Ranking 4 shapes of H₆⁵⁺

Shape I: Sites 1–6 are fixed at (0,0,0), (0,1,1), (1,0,1), (1,1,0), (1,2,1) and (2,1,1), in units of 1.4/√2.
Shape II: Sites 1–6 are fixed at (0,0,0), (0,1,1), (0,2,0), (1,0,1), (1,2,1) and (2,1,1), in units of 1.4/√2.
Shape III: Sites 1–6 are fixed at (0,0,0), (0,1,1), (0,2,0), (1,0,1), (1,1,0) and (2,1,1), in units of 1.4/√2.
Shape IV: Sites 1–6 are fixed at (0,0,1), (0,1,0), (1,0,0), (1,1,1), (1,2,0) and (2,2,1), in units of 1.4/√2.
Each site holds a proton. An electron in ℝ³ has H = −½Δ − Σ Zᵢ/rᵢ in atomic units, Zᵢ being the 6 charges and rᵢ its distances to them. How do I, II, III and IV rank by the ground energy E, and by E + U with the nuclear repulsion U?

Bounds are rounded outwards (lower ones down, upper ones up). Differences and the percentage come from the printed bounds.

First, each one's point group, its repulsion, and the upper bound from an atomic orbital exp(−Zᵢrᵢ) on the best site:
I (Cs): U = 11/1.4 + 2/√3.92 + 2/√5.88 is in [9.6920, 9.6921]. Site 4 feels the potential 5/1.4 ≈ 3.57, and gives E ≤ −3.55.
II (Cs): U = 8/1.4 + 3/√3.92 + 4/√5.88 is in [8.8790, 8.8791]. Site 2 feels the potential 4/1.4 + 1/1.98 ≈ 3.36, and gives E ≤ −3.41.
III (C₁): U = 10/1.4 + 2/√3.92 + 3/√5.88 is in [9.3901, 9.3902]. Site 5 feels the potential 5/1.4 ≈ 3.57, and gives E ≤ −3.55.
IV (C₁): U = 10/1.4 + 1/√3.92 + 3/√5.88 + 1/2.8 is in [9.2422, 9.2423]. Site 4 is as in I.

By Lieb's monotonicity theorem, E can't fall if none of the 15 distances shrinks.
E(I) ≤ E(II): sending I's sites 1–6 to II's 1, 2, 4, 3, 5, 6 stretches R₁₄ from 1.4 to 1.98, R₃₄ from 1.4 to 2.42 and R₄₆ from 1.4 to 2.42.
E(I) ≤ E(IV): going from one to the other stretches R₁₆ from 2.42 to 2.8, R₂₆ from 1.98 to 2.42 and R₃₆ from 1.4 to 2.42.
E(III) ≤ E(II): going from one to the other stretches R₁₅ from 1.4 to 2.42 and R₄₅ from 1.4 to 1.98.

Write E = −k²/2. Relative to −½Δ + k²/2, each k/rᵢ has the eigenvalue 1/n on the nth shell of Sturmians (hydrogen orbitals with exponent k) about its site. Raising these to 1/(N+1) past shell N can only strengthen the attraction, and dropping them only weaken it, so finite matrices enclose E (Birman–Schwinger). The table has these enclosures, and how many of the 6 pairs they order.
N | I | II | III | IV | by E | by E+U | time
2 | [−4.61, −3.21] | [−4.40, −2.87] | [−4.56, −3.11] | [−4.53, −3.04] | 0 | 0 | 80 ms
4 | [−4.364, −4.291] | [−4.06, −3.95] | [−4.284, −4.196] | [−4.22, −4.09] | 5 | 5 | 0.1 s
6 | [−4.350, −4.329] | [−4.035, −4.011] | [−4.268, −4.247] | [−4.193, −4.169] | 6 | 6 | 0.4 s
8 | [−4.3450, −4.3355] | [−4.030, −4.019] | [−4.2637, −4.2539] | [−4.188, −4.177] | 6 | 6 | 2.1 s

With the best bounds above, the differences in E are III − I in [0.071, 0.092], IV − III in [0.065, 0.087] and II − IV in [0.147, 0.169]. So I < III < IV < II. The widest enclosure is 3.6% of the least difference between I and II, 0.3055. The differences in E + U are IV − II in [0.194, 0.217], III − IV in [0.061, 0.083] and I − III in [0.210, 0.231]. So II < IV < III < I.